A correlation in the attractive lattice gas on the pyrochlore lattice

The infinite pyrochlore lattice has sites A, B, C and D in each cell (x,y,z). The bonds are A–B, A–B(−1,0,0), A–C, A–C(0,−1,0), A–D, A–D(0,0,−1), B–C, B–C(1,−1,0), B–D, B–D(1,0,−1), C–D, C–D(0,1,−1) and their translates, where a bare letter means cell 0. Each site holds n = 0 or 1 particles. The Boltzmann weight has a factor (5/3)^(nᵢnⱼ) for each bond and (1/2)^nᵢ for each site. Bound ⟨nᵢnⱼ⟩ on sites B and B(1,0,0), averaged over the lattice's symmetries, in any periodic Gibbs state.

Bounds are rounded outwards (lower ones down, upper ones up), and the gaps between them come from the printed numbers.

Averaging over lattice symmetries keeps a state Gibbs. In a Gibbs state any finite set of free sites has Boltzmann probabilities given its boundary (the Dobrushin–Lanford–Ruelle equations), but the boundary's distribution is unknown. So any quantity's average lies between its least and greatest conditional mean, and terms that average to zero by symmetry may be added to it first. The tables give these conditional means, with one boundary state for each distinct row of means, and in each ⟨X⟩ is the wanted average.

Let site 0 = A be free, with the boundary 1 = B, 2 = B(−1,0,0), 3 = C, 4 = C(0,−1,0), 5 = D, 6 = D(0,0,−1). Take X = (n₁n₂ + n₃n₄ + n₅n₆)/3, Y = n₀ and V = (n₁ + n₂ + n₃ + n₄ + n₅ + n₆)/6. By symmetry ⟨Y⟩ = ⟨V⟩.
boundary | odds 0:1 | X | Y | V | X + (53/15)(Y − V) | X + (11/7)(Y − V)
000000 | 2:1 | 0 | 1/3 | 0 | 1.178 | 0.524
000001 | 6:5 | 0 | 5/11 | 1/6 | 1.017 | 0.452
000011 | 18:25 | 1/3 | 25/43 | 1/3 | 1.210 | 0.723
000101 | 18:25 | 0 | 25/43 | 1/3 | 0.876 | 0.390
000111 | 54:125 | 1/3 | 125/179 | 1/2 | 1.034 | 0.645
001111 | 162:625 | 2/3 | 625/787 | 2/3 | 1.117 | 2047/2361
010101 | 54:125 | 0 | 125/179 | 1/2 | 0.701 | 0.312
010111 | 162:625 | 1/3 | 625/787 | 2/3 | 0.784 | 0.534
011111 | 486:3125 | 2/3 | 0.8654 | 5/6 | 0.780 | 0.717
111111 | 1458:15625 | 1 | 0.91465 | 1 | 0.6984 | 0.866
X + (53/15)(Y − V) is least at 111111, so ⟨X⟩ ≥ 0.6984. X + (11/7)(Y − V) is greatest at 001111, so ⟨X⟩ ≤ 2047/2361.

Using every such identity gives a linear program for the boundary states' probabilities. Each row below adds one set of free sites, which replaces any that it contains. Gaps are relative to |⟨nᵢnⱼ⟩|, which is 0.755 at the last row's midpoint.
region added | unknowns | ⟨nᵢnⱼ⟩ ≥ | ⟨nᵢnⱼ⟩ ≤ | gap | time
each single site | 13 | 0.712 | 0.845 | 18% | <0.01 s
B(−1,0,0), A | 84 | 0.751 | 0.763 | 1.6% | 0.01 s
A, B, A(1,0,0) | 288 | 0.7530 | 0.7569 | 0.52% | 0.07 s
C(0,−1,0), B(−1,0,0), A | 496 | 0.7533 | 0.7569 | 0.48% | 0.2 s
B(−1,0,0), A, B, A(1,0,0) | 1,312 | 0.7534 | 0.7565 | 0.41% | 2 s

In row 3, the range is [0.1519, 0.8284] from one region and its own symmetries alone, [0.7019, 0.7660] with identities between single sites and [0.7528, 0.7573] with those between pairs. With the weight (5/3)^(nᵢnⱼ) changed to w^(nᵢnⱼ), row 3 gives [0.2014, 0.2070] at w = 6/5, [0.3210, 0.3339] at w = 4/3, [0.9824, 0.9826] at w = 5/2 and [0.9990, 0.9991] at w = 4.